Moment hierarchy for the spin-1/2 XXZ model on the pendant-spin Cairo pentagonal lattice, J = (1, 1, 1, 1), Δ = 3

Spins 1/2 with Pauli matrices X, Y, Z sit on the infinite Cairo pentagonal lattice with one extra site hanging from every site. Its 2D cell has twelve sites (A1, A2, B1 to B4, C1, C2, D1 to D4), and B3(1,0) is B3 shifted by (1,0) cells. Each cell's 16 bonds form four symmetry classes:
class 1, J₁ = 1: A1–B1, A1–B2, A1–B3(1,0), A1–B4, A2–B1(0,1), A2–B2(−1,1), A2–B3, A2–B4 (making a connected net)
class 2, J₂ = 1: B1–B3, B2–B4(0,−1) (making dimers)
class 3, J₃ = 1: A1–C1, A2–C2 (to the pendant sites, making dimers)
class 4, J₄ = 1: B1–D3, B2–D4, B3–D1, B4–D2 (to the pendant sites, making dimers)
H = Σ J (XᵢXⱼ + YᵢYⱼ + Δ ZᵢZⱼ) counts each bond once, with Δ = 3. Bound the ground-state energy per site, e.

Bounds and proved ranges are rounded outwards (lower ends down, upper ends up). Gaps and percentages come from the printed numbers.

Let t₁, t₂, t₃, t₄ be the means of ⟨XX + YY⟩ over each class and z₁, z₂, z₃, z₄ those of ⟨ZZ⟩ over each class. Then e = (2/3)t₁ + (1/6)t₂ + (1/6)t₃ + (1/3)t₄ + 2z₁ + 0.5 z₂ + 0.5 z₃ + z₄. Averaged over spin rotations about z, a bond has ⟨XX⟩ = ⟨YY⟩ = t/2. One bond splits into blocks with ZZ = −1 and 1, with levels −5, −1, 3. Term by term, e ≥ −(4/3) × 5 > −6.6667.

Any state bounds e from above. These repeat a unit along the given cell vectors, perhaps with commuting or disjoint gates on top, so that interval arithmetic can evaluate them on the infinite lattice.
optimized unit | repeated by | e ≤
twelve unentangled spins | (1,0) (0,1) | −3 + 10⁻⁶
twelve spins with 16 commuting gates exp(−iθSᶻSᶻ), one a bond, in local axes | (1,0) (0,1) | −3.2979
two 12-site clusters | (1,1) (1,−1) | −3.3665
two 12-site clusters joined by four 4-site gates | (1,1) (1,−1) | −3.4073

The matrix ⟨P†Q⟩ over any list of operators is positive semidefinite in every state. A ground state averaged over symmetries keeps its energy, so entries can be equated under translations and 8 point operations, and many vanish or coincide by spin symmetries and time reversal. Optimizing over the remaining entries, or moments, is a semidefinite program, whose dual certificate is verified in interval arithmetic. Lists are centred on A1, B1, C1 and D1, with 1 included, and reach is the sum of an operator's sites' distances from the centre, in bonds. For example, with A1, B1, C1, B2 as sites 0 to 3, the matrix's real part includes
P \ Q | X₀ | X₁ | X₂ | iZ₀Y₂ | iZ₀Y₃
X₀ | 1 | (1/2)t₁ | (1/2)t₃ | (1/2)t₃ | (1/2)t₁
X₁ | (1/2)t₁ | 1 | ⟨X₁X₂⟩ | 0 | 0
X₂ | (1/2)t₃ | ⟨X₁X₂⟩ | 1 | −z₃ | 0
iZ₀Y₂ | (1/2)t₃ | 0 | −z₃ | 1 | ⟨X₁X₂⟩
iZ₀Y₃ | (1/2)t₁ | 0 | 0 | ⟨X₁X₂⟩ | 1

rung | operators added (how many at each centre) | moments | e ≥ | relative gap to −3.4073 | seconds
1 | X, Y, Z to reach 1 (18+15+6+6); H's own bond strings to reach 1 (15+12+3+3) | 22 | −4.3254 | 27% | <0.1
2 | X, Y, Z to reach 2 (54+48+18+15); H's own bond strings to reach 3 (51+45+15+12) | 306 | −3.9070 | 15% | 0.2
3 | other Pauli strings on bonds to reach 1 (30+24+6+6) | 306 | −3.7312 | 9.5% | 0.2
4 | products of spins two steps apart to reach 2 (198+153+36+27) | 1288 | −3.6000 | 5.7% | 1
5 | three-spin products to reach 2 (270+162+0+0) | 1288 | −3.5602 | 4.5% | 2
6 | H's own bond strings to reach 6 (135+129+63+54); other Pauli strings on bonds to reach 4 (126+108+30+24); products of spins two steps apart to reach 3 (270+207+36+27); three-spin products to reach 3 (594+459+108+81) | 4240 | −3.4913 | 2.5% | 27
Three-spin products live on connected triples.

Starting from rung 5's −3.5602, each group of operators is either dropped or extended by one shell, and the extensions' gains were used to choose rung 6:
operators | e ≥ if dropped | next reach (how many) | moments | e ≥ if extended
X, Y, Z | −3.5602 | 3 (114+108+54+48) | 2372 | −3.5461
H's own bond strings | −3.5961 | 4 (63+54+15+12) | 1426 | −3.5324
other Pauli strings on bonds | −3.5602 | 3 (102+90+30+24) | 1957 | −3.5451
products of spins two steps apart | −3.5993 | 3 (270+207+36+27) | 1838 | −3.5224
three-spin products | −3.6000 | 3 (594+459+108+81) | 1957 | −3.5280
Dropping three-spin products costs most, 0.0398 or 26% of that rung's gap. Of the extensions that were run, that of products of spins two steps apart gains most, 0.0378 or 25% of that rung's gap. Adding other Pauli strings on bonds gained 0.1758 at first, but none of that is lost by dropping them now.

Rung 6 raises the −6.6667 found by hand to −3.4913, with a separate certificate that isn't printed. So −3.4913 ≤ e ≤ −3.4073, which is 0.4073 to 0.4913 below the unentangled state's −3. Diagonalizing 12 sites with periods (1,0) (0,1) gives an uncertified −3.3241, which the upper bound rules out for the infinite lattice. Minimizing and maximizing a mean under rung 5 and e ≤ −3.4073 bounds it too.
symmetry-averaged mean | rung 6, uncertified | best trial state | proved range
t₁ | −0.271 | −0.205 | −0.659 to 0.061
t₂ | −0.343 | −0.299 | −1.087 to 0.472
t₃ | −1.128 | −1.123 | not run
t₄ | −1.025 | −0.763 | not run
z₁ | −0.473 | −0.458 | not run
z₂ | −0.706 | −0.817 | not run
z₃ | −0.946 | −0.968 | not run
z₄ | −0.953 | −0.971 | ≤ −0.721
XX on A1–D2 (2 steps) | 0.061 | not run | −0.108 to 0.238
XX on A1–B3 (2 steps) | 0.025 | not run | −0.197 to 0.210
XX on A1–D1 (3 steps) | −0.027 | not run | −0.407 to 0.357
XX on A1–C2 (3 steps) | −0.030 | not run | not run
XX on A1–D2(1,0) (4 steps) | 0.042 | not run | not run

At other values of Δ, rung 5 and a state with commuting gates, its repeating unit and angles chosen afresh for each row, give these bounds, beside some of the rung's uncertified means:
Δ | e ≥ | e ≤ | relative gap | z₁ | z₂ | z₃ | z₄ | XX on A1–D2
0 | −1.4163 | −1.2752 | 11% | −0.14 | −0.17 | −0.46 | −0.52 | 0.37
1 | −1.9044 | −1.6469 | 16% | −0.30 | −0.34 | −0.72 | −0.77 | 0.23
2 | −2.6710 | −2.4051 | 11% | −0.47 | −0.56 | −0.88 | −0.90 | 0.12
4 | −4.4874 | −4.2341 | 6.0% | −0.51 | −0.71 | −0.96 | −0.96 | 0.06
5 | −5.4366 | −5.1921 | 4.7% | −0.52 | −0.76 | −0.97 | −0.97 | 0.04
7 | −7.3706 | −7.1407 | 3.2% | −0.52 | −0.83 | −0.98 | −0.99 | 0.02